12 + 4 unequal charges on the sphere S² with the Gaussian core exp(−3r²)

16 classical particles lie on the unit sphere in ℝ³: 12 of kind A with charge q = 1 and 4 of kind B with charge q = 10. A pair at chord distance r has the energy qq′ times exp(−3r²). Enclose the lowest total energy E₀.

Bounds are rounded outwards (lower ones down, upper ones up). Unless stated otherwise, gaps come from the printed bounds.

With t = x·y = 1 − r²/2, two unit charges have f(t) = exp(6t − 6). The zonal polynomials of S² are P₁ = t, P₂ = (3t² − 1)/2, P₃ = (5t³ − 3t)/2, P₄ = (35t⁴ − 30t² + 3)/8, … By the addition theorem, Σ_ij z_i z_j P_k(t_ij) ≥ 0 for any weights z.

First take z = q. Then any h = Σ c_k P_k ≤ f with c₁, c₂, … ≥ 0 gives E₀ ≥ [2704c₀ − 412h(1)]/2, as Σq = 52 and Σq² = 412. That is the Delsarte–Yudin problem for M = 676/103 ≈ 6.563 equal particles. If their low multipoles vanished, a particle's partners would have Σ t^j = M⟨t^j⟩ − 1, with the uniform average ⟨t^j⟩, that is −1, 1.1877, −1, 0.3126, … The best h of degree m touches f at the nodes t of their Gauss or Radau rule, with weights w, and proves 206 Σ w f. The table uses the unrounded t and w.
m | t (w) | f(t) | lower bound
1 | −0.180 (5.56) | 0.0008430 | 0.9
2 | −1 (1.18), 0.041 (4.38) | 6.144×10⁻⁶, 0.003173 | 2.8
3 | −0.865 (1.55), 0.085 (4.01) | 1.381×10⁻⁵, 0.004120 | 3.41

A single h touches f at the same t for all pairs, whatever their charges. Instead give pairs of the kinds a and b their own h_ab = c_ab + Σ G_k[a, b] P_k ≤ f. If the matrices G_k are positive semidefinite, each multipole term T_k = ½ Σ_ij q_i q_j G_k[a_i, a_j] P_k(t_ij) is nonnegative, and E is a constant plus Σ_pairs qq′(f − h_ab) + Σ T_k. A certificate of degree 4, checked in interval arithmetic, is
h_AA = 0.058579 + 0.17906 P₁ + 0.19936 P₂ + 0.16224 P₃ + 0.08335 P₄
h_AB = 0.030845 + 0.07194 P₁ + 0.067 P₂ + 0.03535 P₃ + 0.00746 P₄
h_BB = 0.013404 + 0.02891 P₁ + 0.02252 P₂ + 0.00771 P₃ + 0.00067 P₄
The G_k pass an exact positivity test, with determinants 1.3×10⁻⁶, 5.9×10⁻⁷, 1.2×10⁻⁶, 1.9×10⁻⁷. The constant is qq′c_ab for each pair, less ½q² Σ_k G_k[a, a] for each particle:
E₀ ≥ 66 × 0.058579 + 480 × 0.030845 + 600 × 0.013404 − 6 × 0.62401 − 200 × 0.05981 = 11.008154.

Semidefinite programs give the best certificates. The middle columns are the dual optimum's nearest shell with at least 0.05 partners, as t (partners), and are uncertified.
degree | A around A | A around B | B around B | lower bound | seconds
1 | 0.052 (11) | −0.095 (12) | −0.242 (3) | 1.2 | 0.06
2 | 0.39 (9.43) | 0.174 (8.25) | −0.036 (2.67) | 4.84 | 0.08
4 | 0.709 (5.37) | 0.299 (6.24) | 0.06 (2.28) | 11.01 | 0.1
5 | 0.742 (4.58) | 0.341 (5.44) | 0.081 (2.28) | 11.954 | 0.1
6 | 0.774 (4.19) | 0.351 (3.95) | 0.111 (2.6) | 12.523 | 0.2
10 | 0.791 (3.65) | 0.353 (3.7) | 0.118 (2.65) | 12.622 | 0.3
18 | 0.797 (3.38) | 0.353 (3.72) | 0.117 (2.64) | 12.626 | 0.6

The best of 800 numerical descents (point group Cs) has its nearest pairs in these ranges (up to four in a row).
pairs | t (partners) | energy of all such pairs
A around A | 0.87 to 0.72 (3), 0.61 to 0.49 (2), 0.35 to 0.23 (2), 0.15 (0.33) | 6.745
A around B | 0.43 to 0.37 (3), 0.28 to 0.26 (0.75), −0.08 to −0.14 (1.5), −0.22 (0.5) | 3.858
B around B | 0.12 to 0.08 (2.5), −0.96 (0.5) | 2.344
So 12.626 ≤ E₀ ≤ 12.947. Relative to the upper bound, the gap is 74% with a single h of degree 3, and with matrices 91% at degree 1, 63% at 2, 15% at 4, 7.7% at 5, 3.3% at 6, 2.5% at 10 and 2.5% at 18.

From unrounded values, the last gap comes from f − h on AB pairs (33%), T₆ (18%), T₇ (10%), f − h on AA pairs (9%) and other terms, each no larger (30% in all). In the degree-18 certificate, the top eigenvectors of G₁, G₂, …, times the charges, weight a B 3.81, 3.16, 1.88, 0.44, −0.91, −1.36, −0.4, 0.95 times as much as an A, against the charge ratio 10.